Bounds on the charge gap of dodecahexaene in the Pariser–Parr–Pople model

The molecule is C₁₂H₁₄, with the SMILES C=CC=CC=CC=CC=CC=C. Its 12 carbons, numbered in that order, have one π orbital each, and the 11 bonds are 1–2–…–12. The Hamiltonian is H = −Σ tᵢⱼhᵢⱼ + U Σ nᵢ↑nᵢ↓ + Σ Vᵢⱼ(nᵢ − 1)(nⱼ − 1), where hᵢⱼ = Σσ (c†ᵢσ cⱼσ + h.c.) hops along a bond. The hopping tᵢⱼ is 2.2 eV on 2–3, 4–5, 6–7, 8–9 and 10–11, and 2.6 eV on the other bonds, with U = 11.26 eV. The geometry is idealized as flat, with bonds of 1.4 Å and 120° angles; 1–2–3–4, 2–3–4–5, 3–4–5–6, 4–5–6–7, 5–6–7–8, 6–7–8–9, 7–8–9–10, 8–9–10–11 and 9–10–11–12 are trans. The last sum has each pair of atoms once. At r Å apart, Vᵢⱼ is Ohno's form U/√(1 + (Ur/14.4)²) rounded to 0.01 eV, which at the shortest distances gives 7.59 eV at 1.40 Å, 5.25 eV at 2.425 Å and 3.67 eV at 3.704 Å.

E(N) is the lowest energy of this finite lattice model with N π electrons and any spin. We bound Δ = E(13) + E(11) − 2E(12), the model's ionization energy less its electron affinity.

Bounds are rounded outwards (lower ones down, upper ones up). Differences and percentages come from the printed numbers.

The Hückel levels are ±4.6633, ±4.2616, ±3.6202, ±2.7817, ±1.8118 and ±0.8520 eV, so 12 free electrons close a shell below a gap of 1.7040 eV. Atom by atom, the frontier orbitals are (0.34, 0.11, −0.36, −0.21, 0.34, 0.29, −0.29, −0.34, 0.21, 0.36, −0.11, −0.34) at −0.8520 eV and (0.34, −0.11, −0.36, 0.21, 0.34, −0.29, −0.29, 0.34, 0.21, −0.36, −0.11, 0.34) at 0.8520 eV. The interaction alone is least for occupations such as 111111111110, 111111111111 and 211111111111, with 11, 12 and 13 electrons. The graph is bipartite, so particle–hole symmetry gives E(13) = E(11) + 11.26 eV.

energy | N = 11 | N = 12 | N = 13 | second difference
free electrons | −35.1292 | −35.9812 | −35.1292 | 1.7040
least interaction energy | 0 | 0 | 11.26 | 11.26
best determinant found (upper bounds) | −26.212 | −23.694 | −14.952 | 6.224
Lanczos vector (upper bounds) | −27.641 | −25.616 | −16.381 | 7.210

The Lanczos vectors have spins 1/2, 0 and 1/2. To prove Δ > 0, lower bounds on E(11) and E(13) must add up to more than 2×(−25.616) = −51.232 eV. For each N we minimize ⟨H⟩ over moments for which ⟨A†B⟩ is a positive semidefinite matrix and ⟨A†(Σnᵢ − N)⟩ = 0, averaging over the symmetry (1↔12, 2↔11, 3↔10, 4↔9, 5↔8, 6↔7), and verify the dual solution in interval arithmetic. For N = 11 and 13 every multiplet has a member with total Sᶻ = ½, so that is fixed too. Rung 0 draws A and B from 1, cᵢσ, nᵢ, nᵢ↑nᵢ↓, cᵢ↑cᵢ↓ and the spins Sᵢ, and each later rung adds a family, all together with adjoints, spin-rotated images and i ↔ j.

rung | added | most moments | seconds | E(11) ≥ | E(12) ≥ | E(13) ≥ | Δ ≥ | Δ ≤
0 | – | 468 | 1 | −37.349 | −35.982 | −26.089 | −12.206 | 27.942
1 | nᵢ↓cᵢ↑ on the 12 atoms | 672 | 1.4 | −32.120 | −29.207 | −20.860 | −1.748 | 14.392
2 | c†ᵢσ cⱼσ′ and cᵢσ cⱼσ′ on the 11 bonds | 1692 | 15 | −29.095 | −26.420 | −17.835 | 4.302 | 8.818
3 | Sᶻᵢcⱼ↑ + S⁻ᵢcⱼ↓ on the 11 bonds | 2322 | 24 | −28.936 | −26.307 | −17.676 | 4.620 | 8.592
4 | nᵢcⱼ↑ on the 11 bonds | 3332 | 49 | −28.540 | −25.985 | −17.279 | 5.413 | 7.948

Rung 2 is the first to prove Δ > 0. By the last, 12 electrons are favoured over both 11 and 13 for every chemical potential between −25.616 + 28.540 = 2.924 and −17.279 + 25.616 = 8.337 eV. From rung 2 on, the interaction provably widens the free gap of 1.7040 eV. The last brackets on the three energies are 0.899, 0.369 and 0.898 eV wide, which makes that on Δ 2.535 eV wide, or 35% of the trial states' |Δ|.

Rung 3 gives these bounds when it is told less about the sector.

rung 3 with | E(11) ≥ | E(12) ≥ | E(13) ≥ | Δ ≥ | Δ ≤
no condition on Sᶻ | −29.092 | −26.307 | −17.832 | 4.308 | 8.592
only ⟨Σnᵢ⟩ = N | −29.092 | −26.307 | −17.832 | 4.308 | 8.592

These are some of the last rung's uncertified moments, with the symmetry-averaged trial states' in brackets.

moment | N = 11 | N = 12 | N = 13
⟨n₁⟩ | 0.849 (0.856) | 1.000 (1.000) | 1.151 (1.144)
⟨n₂⟩ | 0.996 (1.021) | 1.000 (1.000) | 1.004 (0.979)
⟨n₃⟩ | 0.869 (0.847) | 1.000 (1.000) | 1.131 (1.153)
⟨n₄⟩ | 0.949 (0.986) | 1.000 (1.000) | 1.051 (1.014)
⟨n₅⟩ | 0.910 (0.866) | 1.000 (1.000) | 1.090 (1.133)
⟨n₆⟩ | 0.928 (0.923) | 1.000 (1.000) | 1.072 (1.077)
Σ⟨nᵢ↑nᵢ↓⟩ | 1.672 (1.922) | 2.065 (2.135) | 2.672 (2.922)